Branching on symmetry in a 2-RDM bound: some out-of-plane π and unpaired electrons of Ti(CH₃)(CO)₂⁺ with its Ti–C2 bond stretched to 2.75 Å

Ti(CH₃)(CO)₂⁺, trigonal planar at the metal, with its Ti–C2 bond stretched from 2.08 to 2.75 Å. Its heavy atoms lie in the yz plane. Bond lengths in Å: C6–O7, C8–O9 1.15. We keep 6 electrons in 6 atom-centred combinations of ROHF/def2-SVP orbitals of the triplet, and freeze the other 52. They are 1 = p(C6), 2 = p(O7), 3 = p(C8), 4 = p(O9), 5 = dxz(Ti), 6 = d(Ti).

H = Σ h_pq E_pq + ½ Σ (pq|rs)(E_pq E_rs − δ_qr E_ps), where E_pq = a_p†a_q + b_p†b_q, and a and b annihilate up and down electrons. Our bounds are for this finite model, defined by these rounded integrals, with h_pq = h_qp, (pq|rs) = (qp|rs) = (rs|pq) and all others zero. All energies are in millihartree.
h11 = −1809, h22 = −2009, h33 = −1809, h44 = −2009, h55 = −1939, h66 = −1927, h12 = −175, h13 = −6, h14 = 2, h15 = 44, h23 = 2, h24 = −1, h25 = −8, h34 = −175, h35 = −44, h45 = 8
(11|11) = 652, (11|22) = 393, (11|33) = 152, (11|44) = 118, (11|55) = 260, (11|66) = 262, (22|22) = 844, (22|33) = 118, (22|44) = 98, (22|55) = 170, (22|66) = 183, (33|33) = 652, (33|44) = 393, (33|55) = 260, (33|66) = 262, (44|44) = 844, (44|55) = 170, (44|66) = 183, (55|55) = 667, (55|66) = 546, (66|66) = 542
(12|12) = 7, (15|15) = 2, (16|16) = 1, (26|26) = 1, (34|34) = 7, (35|35) = 2, (36|36) = 1, (46|46) = 1, (56|56) = 25
(11|12) = −2, (11|13) = −2, (11|14) = 1, (11|15) = −2, (11|25) = 2, (11|34) = −1, (11|35) = −4, (22|12) = −10, (22|13) = −1, (22|15) = 3, (22|23) = −1, (22|25) = −4, (22|34) = −1, (22|35) = −2, (33|12) = −1, (33|13) = −2, (33|15) = 4, (33|23) = 1, (33|34) = −2, (33|35) = 2, (33|45) = −2, (44|12) = −1, (44|13) = −1, (44|14) = −1, (44|15) = 2, (44|34) = −10, (44|35) = −3, (44|45) = 4, (55|12) = −6, (55|15) = 13, (55|25) = −3, (55|34) = −6, (55|35) = −13, (55|45) = 3, (66|12) = −5, (66|15) = 9, (66|25) = −2, (66|34) = −5, (66|35) = −9, (66|45) = 2
(12|15) = 1, (16|56) = 1, (34|35) = −1, (36|56) = −1

We want a narrow window on the energy E of the lowest triplet. Does symmetry help more than further positivity conditions? The variational 2-RDM (two-electron reduced density matrix) lower bound, or bootstrap, is a semidefinite program. Its unknowns are the one- and two-body moments (expectation values), and it minimizes ⟨H⟩ under conditions that the true state meets. The moments that it finds, the minimizer, need not be those of any state. They can be taken real, and averaged over spin rotations and the changes of orbitals' signs that leave H unchanged. For an open shell, averaging over rotations makes the program smaller but the bound weaker. We start with the sum rules ⟨N⟩ = 6, ⟨E_pq N⟩ = 6⟨E_pq⟩ and ⟨S²⟩ = 2, and with ⟨O†O⟩ ≥ 0 for every O that removes two electrons (the P condition), adds two (Q) or moves one (G). Our plan from the start is to branch on a symmetry. In the first step we compare that with some cheap conditions, and then we set a target for the gap. At each later step we try further conditions, going on to larger ones, up to a limit, if none gains much. We shortlist them by their results, and from that list keep the cheapest that meets the target, or else the cheapest that gains at least three quarters as much as the best.

For orbital 1, say, α1 = a1†a1, β1 = b1†b1, α1′ = 1 − α1, n1 = E11, q1 = n1 − 1, S1 is its spin, and s1 projects on single occupation. A configuration lists the number of electrons in each orbital. The upper bound comes from a trial state, here the lowest triplet eigenvector, at −8582.820. Its main configurations, with their weights rounded down, are 111111 30.3%, 021111 21.4%, 110211 21.4%, 020211 14.6%, 112011 2.1%, 201111 2.1%. Numbers are computed in floating point unless they are called proved. Proved bounds are rounded outwards. Unproved energies and gains can be off by 1 in their last digit, as we round them so that they add up. Working uses the printed numbers, an expectation value given without working uses the unrounded moments, and a 0 may be a small number rounded.

Step 1. P, Q and G give −8584.971, which leaves a gap of 2.151. We show a few of the moments, rounded, in units of 10⁻⁴. We mostly pick ones that differ a lot from the trial state's, or that a test below depends on.
moment | meaning | trial state | minimizer
S1·S5 | spin correlation of p(C6) and dxz(Ti) | −139 | −387
S2·S5 | spin correlation of p(O7) and dxz(Ti) | 133 | 226
S2·S6 | spin correlation of p(O7) and d(Ti) | 76 | 190
S3·S5 | spin correlation of p(C8) and dxz(Ti) | −139 | −387
S4·S6 | spin correlation of p(O9) and d(Ti) | 76 | 190
E51 | an electron from p(C6) to dxz(Ti) | −1446 | −1601
E53 | an electron from p(C8) to dxz(Ti) | 1446 | 1601
Against the trial state, the minimizer changes the terms of H that move no electrons by −1.58. Among the others, it saves most on moving an electron from p(C6) to dxz(Ti) (−2.17), then an electron from p(C8) to dxz(Ti) (−2.17).

To find the numbered tests, we scan thousands of simple inequalities at the minimizer, and pick a few that it breaks, favouring short ones with a large estimated gain.

(1) While d(Ti) holds one electron, the other orbitals have spin ½ or 3/2, to make 1 in all. Then S6·S = ½(S² + S6² − (S − S6)²) is 1 or −½. So S6·S ≤ s6.
⟨S6·S⟩ = ⟨¾ s6 + S1·S6 + S2·S6 + S3·S6 + S4·S6 + S5·S6⟩ = ¾(9934) + 32 + 190 + 32 + 190 + 2351 = 10245.5
⟨s6 − S6·S⟩ = 9934 − 10245.5 = −311.5, which is impossible. The trial state gives 0.1.

Erdahl's T1 condition is ⟨O†O + OO†⟩ ≥ 0 for any sum O of products of three annihilators. The three-body terms cancel. T2 is like T1, but for products of a creator followed by two annihilators. Braces limit O to some orbitals. Three sets in braces give the orbitals for each of O's three factors. Doublet or quartet limits O to that spin. We can ask that a few orbitals have a positive reduced density matrix, with only the electron numbers and spins that the other orbitals can complete. Its higher moments are new unknowns, shared with any other condition on those orbitals.
A condition's cost is its number of Lagrange multipliers: one for an equation or inequality, and r(r + 1)/2 for each spin block with r rows, which makes 2034 for P, Q and G. Its least eigenvalue is that of its matrix at the current minimizer, in the moments' units, with a row for each distinct product of operators. Its gain is the rise in the bound when we add it and solve again. A density matrix has a row for each allowed state. Higher moments are chosen to make the least eigenvalue as large as possible, even where kept conditions share them.
To search for good orbitals for a type of condition, we estimate the gains of many choices, solve with up to three of the most promising, and list the best. Other candidates may just take the orbitals of a numbered test. In all we solve with 10 conditions, and list 6.
condition | cost | least eigenvalue | gain
(1) alone | 1 | – | 0.335
(1) for every choice of orbitals | 6 | – | 0.335
doublet T2 on {6}†{1,4,5}{2,3,5} | 153 | −117 | 0.378
T1 on {1,2,3,5} | 220 | −81 | 0.830
quartet T2 on {1,2,3,5} | 300 | −97 | 0.613
density matrices of {1,2,5}, {3,4,5} and {3,4,6} | 309 | −10 | 1.657

Now consider symmetry. Every term of H changes the number of electrons in {6} by an even amount, so an eigenstate can be taken to have a definite parity there, which is that of the number of singly occupied orbitals.
{6} is odd in the trial state, which requires −1 + s6 = 0. The minimizer has ⟨−1 + s6⟩ = −10000 + 9934 = −66, which shows that it mixes in the other parity.

We can add the density matrix of such a set with both parities, or branch: solve once with only its even states and once with only its odd ones, and take the lower of the two bounds.
orbitals | both parities | even | odd | gain
{6} | −8584.971 | −8430.781 | −8584.289 | 0.682
As planned, we branch on {6}, which gains less than the best of the conditions above, even though we put a low cap on their cost. Adding all of T1 instead would gain 1.880 at a cost of 2695. The even branch is already above the trial state, so only the odd one needs more work, and its gap is 1.469. We set a target of 0.3. From now on, a density matrix keeps only the states that can occur in that branch.

Step 2.
moment | meaning | trial state | minimizer
q1q5 | excess electrons in p(C6) times excess electrons in dxz(Ti) | −34 | −80
S1·S5 | spin correlation of p(C6) and dxz(Ti) | −139 | −325
S3·S5 | spin correlation of p(C8) and dxz(Ti) | −139 | −325
E51 | an electron from p(C6) to dxz(Ti) | −1446 | −1564
E53 | an electron from p(C8) to dxz(Ti) | 1446 | 1564

The negative eigenvalues of the whole T1 matrix, over spin orbitals, add up to −1756 in those units, with most weight on products of the orbitals 125 (15%), 345 (15%), 126 (13%) and 346 (13%).

(2) This tests the amplitude for moving an electron from p(O7) to p(O9) with the T1 operators u = a1a2a5, v = a3a4a5 and w = a2a3a5, writing (u,v) for ⟨u†v + vu†⟩.
(u,u) = ⟨α1α2α5 + α1′α2′α5′⟩ = ⟨¼ + ¼ q1q2 + ¼ q1q5 + ¼ q2q5 + ⅓ S1·S2 + ⅓ S1·S5 + ⅓ S2·S5⟩ = 2500 + ¼(−4207) + ¼(−80) + ¼(−151) + ⅓(−4143) + ⅓(−325) + ⅓(183) ≈ −38, which is already impossible
(v,v) = ⟨α3α4α5 + α3′α4′α5′⟩ = ⟨¼ + ¼ q3q4 + ¼ q3q5 + ¼ q4q5 + ⅓ S3·S4 + ⅓ S3·S5 + ⅓ S4·S5⟩ = 2500 + ¼(−4207) + ¼(−80) + ¼(−151) + ⅓(−4143) + ⅓(−325) + ⅓(183) ≈ −38, which is already impossible
(w,w) = ⟨α2α3α5 + α2′α3′α5′⟩ = ⟨¼ + ¼ q2q3 + ¼ q2q5 + ¼ q3q5 + ⅓ S2·S3 + ⅓ S2·S5 + ⅓ S3·S5⟩ = 2500 + ¼(−1193) + ¼(−151) + ¼(−80) + ⅓(−7) + ⅓(183) + ⅓(−325) ≈ 2094
(u,v) = ⟨a3†a4†a2a1⟩ = ⟨⅙ E31E42 − ⅙ E41E32⟩ = ⅙(−7) − ⅙(5) = −2
(u,w) = ⟨a3†a1 − a3†a1α2 − a3†a1α5⟩ = ⟨⅙ E31 − ⅙ E31q2 − ⅙ E31q5 + ⅙ E21E32 + ⅙ E51E35⟩ = ⅙(−28) − ⅙(−44) − ⅙(134) + ⅙(186) + ⅙(−793) ≈ −121
(v,w) = ⟨a4†a2 − a4†a2α3 − a4†a2α5⟩ = ⟨⅙ E42 − ⅙ E42q3 − ⅙ E42q5 + ⅙ E32E43 + ⅙ E52E45⟩ = ⅙(−142) − ⅙(0) − ⅙(77) + ⅙(229) + ⅙(737) = 124.5
For O = 9u − 9v + w, (O,O) = 81(−38) + 81(−38) + 2094 − 162(−2) + 18(−121) − 18(124.5) = −8157, which is impossible. The trial state gives 1554. Mixing in 8157/9711 ≈ 84% of the trial state would repair it, so alone it can close at most that much of the gap.

(3) An odd number of electrons in p(C6), p(O7) and dxz(Ti) leaves a net spin. With Y = q1 + q2 + q5 and T = S1 + S2 + S5, Y + 2Tz is odd, so its square is at least 1, and averaging over rotations gives 3Y² + 4T² ≥ 3.
⟨Y²⟩ = ⟨3 − s1 − s2 − s5 + 2 q1q2 + 2 q1q5 + 2 q2q5⟩ = 30000 − 5694 − 5641 − 9538 + 2(−4207) + 2(−80) + 2(−151) = 251
⟨T²⟩ = ⟨¾ s1 + ¾ s2 + ¾ s5 + 2 S1·S2 + 2 S1·S5 + 2 S2·S5⟩ = ¾(5694) + ¾(5641) + ¾(9538) + 2(−4143) + 2(−325) + 2(183) ≈ 7085
⟨3Y² + 4T² − 3⟩ = 3(251) + 4(7085) − 30000 = −907, which is impossible. The trial state gives 12.6.

A triangle inequality says that the probabilities of an occupation pattern on three spin orbitals and of its opposite have a nonnegative sum.
We solve with 15 conditions, and list 10.
condition | cost | least eigenvalue | gain
(3) alone | 1 | – | 0.070
(2) alone | 1 | – | 0.219
(2) with any coefficients | 6 | −50 | 0.231
density matrix of {1,2,5} | 103 | −6.4 | 0.588
density matrix of {3,4,5} | 103 | −6.4 | 0.588
doublet T1 on {5}{1,2,3,4}{1,2,3,4,5} | 210 | −101 | 0.532
quartet T1 | 210 | −55 | 0.366
density matrices of {1,2,5}, {3,4,5} and {3,4,6} | 231 | −14 | 1.219
all triangle inequalities | 440 | −38 | 0.180
T1 on {1,3,4}{1,3,5}{2,3,5} | 520 | −55 | 1.044
We keep the density matrices of {1,2,5}, {3,4,5} and {3,4,6}, and the gap falls to 0.250.

T2′ extends T2 by letting each of its two squares add its own single annihilators, on any of the same orbitals, to O.
That meets the target. Without branching, the same addition and the density matrix of {6} with both parities would leave 0.494. For comparison, the odd branch would leave 0.193 with all of T1 at a cost of 2695, or 0.018 with all of T2′ at a cost of 30201.

For the member of the multiplet with Sz = S, which S₊ annihilates, instead of the average over rotations, P, Q and G alone would cost 5772 and leave an energy gap of 0.106.

For the conditions that we kept, the Lagrange multipliers write H as a constant plus terms with nonnegative expectation values (a sum-of-squares certificate, too long to print). Rounding them and the trial state, checking in exact arithmetic and rounding the result outwards proves that the even branch is at least −8430.781, and that −8583.070 ≤ E ≤ −8582.819.
Evaluating the certificate in the trial state shows where the remaining gap is, rounded so as to add up: 0.027 in P, 0.006 in Q, 0.129 in G and 0.088 in the density matrices of {1,2,5}, {3,4,5} and {3,4,6}. The other condition has under 0.001.